How a Zeeman field on N8 polarizes the rest of 3-aminoaniline

3-Aminoaniline, C₆H₈N₂, is the planar ring C(NH₂)–CH–C(NH₂)–CH–CH–CH, numbered 1 to 6 in that order, with N7 on C1 and N8 on C3. The ring atoms lie on a circle in the yz plane, with z pointing from its centre to C2 and numbers increasing from +z towards +y, and outside bonds are radial (120° angles within substituents). Its bonds, and their symmetric copies, are C1–C2 = 1.41, C3–C4 = 1.41, C4–C5 = 1.39, C1–N7 = 1.38, N–H = 1.01 and C–H = 1.09 Å. Ĥ is the Coulomb Hamiltonian of 10 π electrons (48 more are frozen) in 8 orbitals: π₁² π₂² π₃² π₄² π₅² of Hartree–Fock (RHF) in cc-pVDZ, and the 3 virtual π combinations closest to the STO-3G space. Its rounded integrals define a finite-basis problem, not the continuum one. Energies are in Eh, with totals counted from E(RHF) = −340.789 Eh. The Fock levels are π₁ −0.533 (18% each on C1 and C3), π₂ −0.481 (35% each on N7 and N8), π₃ −0.401 (27% on C5), π₄ −0.295 (48% on C2), π₅ −0.262 (31% each on C4 and C6), π₆ 0.265 (38% on C5), π₇ 0.282 (29% each on C1 and C3) and π₈ 0.490 (18% each on C1 and C3). Percentages are uncertified weights of orbitals on atoms and, below, of vectors in excitations i → a of the RHF determinant (only the largest are listed).

ψ is the lowest of 606 ¹A₁ states (in C₂v), with energy E₀. Let O_b be the π spin S_z on atom b, in Löwdin-orthogonalized projections of the valence STO-3G functions. Adding −εO_a to Ĥ, where a is N8, changes ⟨O_b⟩ by εR_b to first order. Bound R_b, first when b is C5. Bounds are rounded outwards. Widths are taken from the printed bounds; other table entries, intermediate steps and diagnostics use unrounded values.

As an exception, the self-response's ratio to the uncoupled one comes from the printed numbers. Its range is rounded outwards.

R_b = 2⟨f|K⁻¹|g⟩, where K = Ĥ − E₀, and f and g are O_aψ and O_bψ, both triplets. An untimed diagonalization, then verified, supplies ψ and the gap in K ⪰ Δ for each symmetry in which f has a part:
symmetry | states | lowest state | Δ | f consists of | ‖f‖ | ‖g‖ | ⟨f, g⟩
³A₁ | 750 | 47% π₅ → π₇ | 0.196 | 40% π₂ → π₇ and 15% π₅ → π₇ | 0.1314 | 0.3949 | 0.0014
³B₂ | 762 | 64% π₅ → π₆ | 0.237 | 25% π₃ → π₇ and 18% π₁ → π₇ | 0.1309 | 0 | 0

For any x and y, with residuals r = f − Kx and s = g − Ky, J = ⟨f, y⟩ + ⟨x, s⟩ is off by ⟨r|K⁻¹|s⟩. As ‖2K⁻¹ − 1/Δ‖ ≤ 1/Δ, R_b lies in 2J + (⟨r, s⟩ ± ‖r‖‖s‖)/Δ, summed over symmetries (Barnsley–Robinson). With x = y = 0 this is (0.001434 ± 0.1314×0.3949)/0.196 ≈ [−0.26, 0.28]. Taking x = f/ω, with f's mean excitation energy ω = 0.435 and 0.439, and y likewise, gives 0.0170 + (0.001664 ± 0.03309×0.1512)/0.196 ≈ [−0.001, 0.051]. Later rows make J stationary in larger spaces: the span of O_cψ over all atoms c, or excitations of the determinant. Widths are relative to the uncertified R_b = 0.0336.
x and y | dimension | ms | 2J | centre shift | ± | R_b | relative width | R_a
x = y = 0 | 0 | 8 | 0 | 0.007 | 0.265 | [−0.26, 0.28] | 1610% | [0.00, 0.33]
x ∝ f, y ∝ g | 2 | 12 | 0.017 | 0.0085 | 0.0255 | [−0.001, 0.051] | 155% | [0.157, 0.177]
span of all O_cψ | 7 | 12 | 0.0246 | 0.0109 | 0.0208 | [0.014, 0.057] | 128% | [0.165, 0.177]
singles | 15 | 18 | 0.024 | 0.021 | 0.147 | [−0.11, 0.20] | 923% | [0.13, 0.28]
up to doubles | 150 | 13 | 0.021 | 0.025 | 0.129 | [−0.09, 0.18] | 804% | [0.14, 0.27]
up to triples | 600 | 18 | 0.0334 | 0.0011 | 0.0098 | [0.024, 0.045] | 62% | [0.1678, 0.1761]
up to quadruples | 1170 | 33 | 0.03329 | 0.00163 | 0.00425 | [0.0306, 0.0392] | 26% | [0.1684, 0.1720]
up to quintuples | 1467 | 50 | 0.0336242 | −0.0000063 | 0.0000101 | [0.033607, 0.033629] | 0.065% | [0.168822, 0.168847]

Pooling the symmetries, with one gap and total norms, would make the doubles' interval 1.4 times as wide. The 7 vectors made from the correlated ψ give an interval 6.3 times narrower than the 150 excitations of the determinant.

For all atoms, beside the uncertified sum over uncoupled RHF orbitals:
b | bonds from N8 | ⟨f, g⟩ | uncoupled | x ∝ f, y ∝ g | span of all O_cψ | up to quintuples | first of all the trial spaces to fix the sign
N8 | 0 | 0.0344 | 0.093 | [0.157, 0.177] | [0.165, 0.177] | [0.168822, 0.168847] | x ∝ f, y ∝ g
C3 | 1 | −0.0188 | −0.033 | [−0.052, 0.016] | [−0.021, 0.024] | [−0.000068, −0.000014] | up to quintuples
C2 | 2 | −0.0075 | −0.023 | [−0.108, −0.050] | [−0.114, −0.068] | [−0.088187, −0.088159] | x ∝ f, y ∝ g
C4 | 2 | −0.0065 | −0.019 | [−0.104, −0.033] | [−0.104, −0.051] | [−0.075359, −0.075320] | x ∝ f, y ∝ g
C1 | 3 | 0.0013 | −0.001 | [−0.013, 0.055] | [0.008, 0.053] | [0.028642, 0.028696] | span of all O_cψ
C5 | 3 | 0.0014 | −0.001 | [−0.001, 0.051] | [0.014, 0.057] | [0.033607, 0.033629] | span of all O_cψ
C6 | 4 | −0.0044 | −0.016 | [−0.097, −0.026] | [−0.101, −0.048] | [−0.071703, −0.071664] | x ∝ f, y ∝ g
N7 | 4 | 0.0001 | −0.0004 | [−0.007, 0.013] | [−0.001, 0.011] | [0.004103, 0.004129] | up to triples

Alternation of the sign with the number of bonds provably fails at C2, C4, C1, C5 and C6. By the best bounds on R_a, the self-response is 1.81 to 1.82 times the uncoupled one.